Exactly solvable pieces for the SU(3) Heisenberg model on a bond-depleted simple cubic lattice, J = (1/2, 3/4, 1)

SU(3) spins, each with three colours, sit on an infinite simple cubic lattice with 2/7 of its bonds removed. Its 3D cell has seven sites (A, B1 to B6), and B6(1,1,0) is B6 shifted by (1,1,0) cells. Each cell's 15 bonds form three symmetry classes:
class 1, J₁ = 1/2: B1–B6(1,1,0), B2–B3(−1,0,−1), B4–B5(0,1,1) (making dimers)
class 2, J₂ = 3/4: A–B1, A–B2(1,0,0), A–B3, A–B4(1,0,0), A–B5, A–B6(1,0,0) (making six-arm stars)
class 3, J₃ = 1: B1–B2, B1–B4, B2–B5, B3–B4, B3–B6, B5–B6 (making hexagons)
H = Σ J Pᵢⱼ counts each bond once, and Pᵢⱼ swaps two sites' colours. Bound the ground-state energy per site, e.

Decimal bounds are rounded outwards (lower ones down, upper ones up). Gaps and percentages come from the printed numbers.

Let pₖ be the mean of ⟨P⟩ over class k. The classes have 3/7, 6/7 and 6/7 bonds per site, so e = (3/14)p₁ + (9/14)p₂ + (6/7)p₃. An operator inequality on a small piece, averaged over its symmetry copies, constrains p₁, p₂ and p₃ in any state. Minimizing e under such constraints gives a lower bound. A piece's sites are numbered as listed. The sum C of all swaps within a set equals Σ (column − row) over the boxes of its Young diagram, which has at most three rows, and subsets' diagrams combine by the Littlewood–Richardson rule. Diagrams are given by row lengths, in the order of the C terms.

Single bonds allow −1 ≤ p₁, p₂, p₃ ≤ 1, so e ≥ −12/7, with the optimum p = (−1, −1, −1).

Stars.
(a) On the three-arm star {B1, A, B2, B4}, P₁₂+P₁₃+P₁₄ = C(1…4) − C(2…4) has minimum −2, at [2,1,1] [2,1] (C = −2, 0), and next −1, at [3,1] [3] (C = 2, 3). Its bonds 1–2 (class 2) and 1–3, 1–4 (class 3) give p₂ + 2p₃ ≥ −2, which the last optimum's −3 violates.
(b) On the four-arm star {B1, A, B2, B4, B6(1,1,0)}, P₁₂+P₁₃+P₁₄+P₁₅ = C(1…5) − C(2…5) has minimum −2, at [2,2,1] [2,2] (C = −2, 0) and [3,1,1] [3,1] (C = 0, 2), and next −1, at [4,1] [4] (C = 5, 6). Its bonds 1–5 (class 1), 1–2 (class 2) and 1–3, 1–4 (class 3) give p₁ + p₂ + 2p₃ ≥ −2, which the last optimum's −4 violates.
(c) On the six-arm star {A, B1, B3, B5, B2(1,0,0), B4(1,0,0), B6(1,0,0)}, P₁₂+P₁₃+P₁₄+P₁₅+P₁₆+P₁₇ = C(1…7) − C(2…7) has minimum −2, at [3,3,1] [3,3] (C = 1, 3), [4,2,1] [4,2] (C = 3, 5) and [5,1,1] [5,1] (C = 7, 9), and next −1. Its six bonds of class 2 give 6p₂ ≥ −2, which the last optimum's −6 violates.
By (a), (b) and (c), e = (3/14)(p₂ + 2p₃) + (3/14)(p₁ + p₂ + 2p₃) + (1/28)(6p₂) ≥ −3/7 − 3/7 − 1/14 = −13/14, now at p = (0, −1/3, −5/6).

Complete multipartite pieces.
(d) On the square {A, B2, B1, B5} (opposite corners first), P₁₃+P₁₄+P₂₃+P₂₄ = C(1…4) − C(3,4) − C(1,2) has minimum −2, at [2,1,1] [2] [1,1] (C = −2, 1, −1) and [2,2] [2] [2] (C = 0, 1, 1), up to swapping like groups of sites, and next 0, for example at [2,1,1] [1,1] [1,1] (C = −2, −1, −1). Its bonds 1–3, 1–4 (class 2) and 2–3, 2–4 (class 3) give 2p₂ + 2p₃ ≥ −2, which the last optimum's −7/3 violates.
By (b) and (d), e = (3/14)(p₁ + p₂ + 2p₃) + (3/14)(2p₂ + 2p₃) ≥ −3/7 − 3/7 = −6/7, now at p = (−1/3, −1/3, −2/3).

Trial states give upper bounds.
A group of n sites, antisymmetrized in n colours, has P = −1 inside. Between groups of n and m sites with s colours in common, ⟨P⟩ = s/(nm).
Colour {A, B3, B4} with 1,2,3, {B1, B2} with 1,2, {B5, B6, A(−1,0,0)} with 1,2,3, {B1(0,0,1), B3(0,0,1), B4(0,0,1)} with 1,2,3 and {B2(0,0,1), B5(0,0,1), B6(0,0,1)} with 1,2,3, and repeat by (1,1,0), (1,0,1) and (0,1,1). Then p₁ = 1/3, p₂ = (2 × (−1) + 10 × 1/3)/12 = 1/9 and p₃ = (7 × (−1) + 5 × 1/3)/12 = −4/9, so e ≤ −5/21 < −0.2380.
Random colours have e = 4/7, and the trial state gains 17/21 on that.

Each row keeps the pieces above it, except in the last column. Gaps run from the exact fractions above to the −5/21 of the trial state, relative to that gain.
pieces added | inequalities kept for these pieces (the strongest for each left side) | e ≥ | gap | e ≥ from these and single bonds
single bonds | 6 | −1.7143 | 182% | −1.7143
stars | 9 | −0.9286 | 85% | −0.9286
complete multipartite pieces | 1 | −0.8572 | 76% | −1.0715
The last column also rests on:
  for complete multipartite pieces, e = (3/14)p₁ + (3/14)p₃ + (9/28)(2p₂ + 2p₃) ≥ −3/14 − 3/14 − 9/14 = −15/14
Of the inequalities kept in all rows together, six aren't printed above, as no bound in the table needs them.

So −0.8572 ≤ e ≤ −0.2380. The trial state leaves slack 14/9 in (b) and 4/3 in (d). Multiplied by 3/14 and 3/14, that is 54% and 46% of the gap of 13/21. With e ≤ −5/21, the inequalities above force p₂ ≥ −0.334; p₃ ≤ 0.223.

With unweighted pieces alone, the bound depends on the number of colours as follows:
colours | inequalities that decide | e ≥
2 | p₂ + 2p₃ ≥ −1 (three-arm star); p₁ + p₂ + 2p₃ ≥ −1 (four-arm star); 6p₂ ≥ −1 (six-arm star) | −13/28
3 | p₁ + p₂ + 2p₃ ≥ −2 (four-arm star); 2p₂ + 2p₃ ≥ −2 (square) | −6/7
4 | p₃ ≥ −1 (bond); p₁ + p₂ + 2p₃ ≥ −3 (four-arm star); 6p₂ ≥ −3 (six-arm star) | −9/7
5 | p₁ ≥ −1 (bond); p₃ ≥ −1 (bond); 6p₂ ≥ −4 (six-arm star) | −3/2
6 | p₁ ≥ −1 (bond); p₃ ≥ −1 (bond); 6p₂ ≥ −5 (six-arm star) | −45/28
8 | p₁ ≥ −1 (bond); p₂ ≥ −1 (bond); p₃ ≥ −1 (bond) | −12/7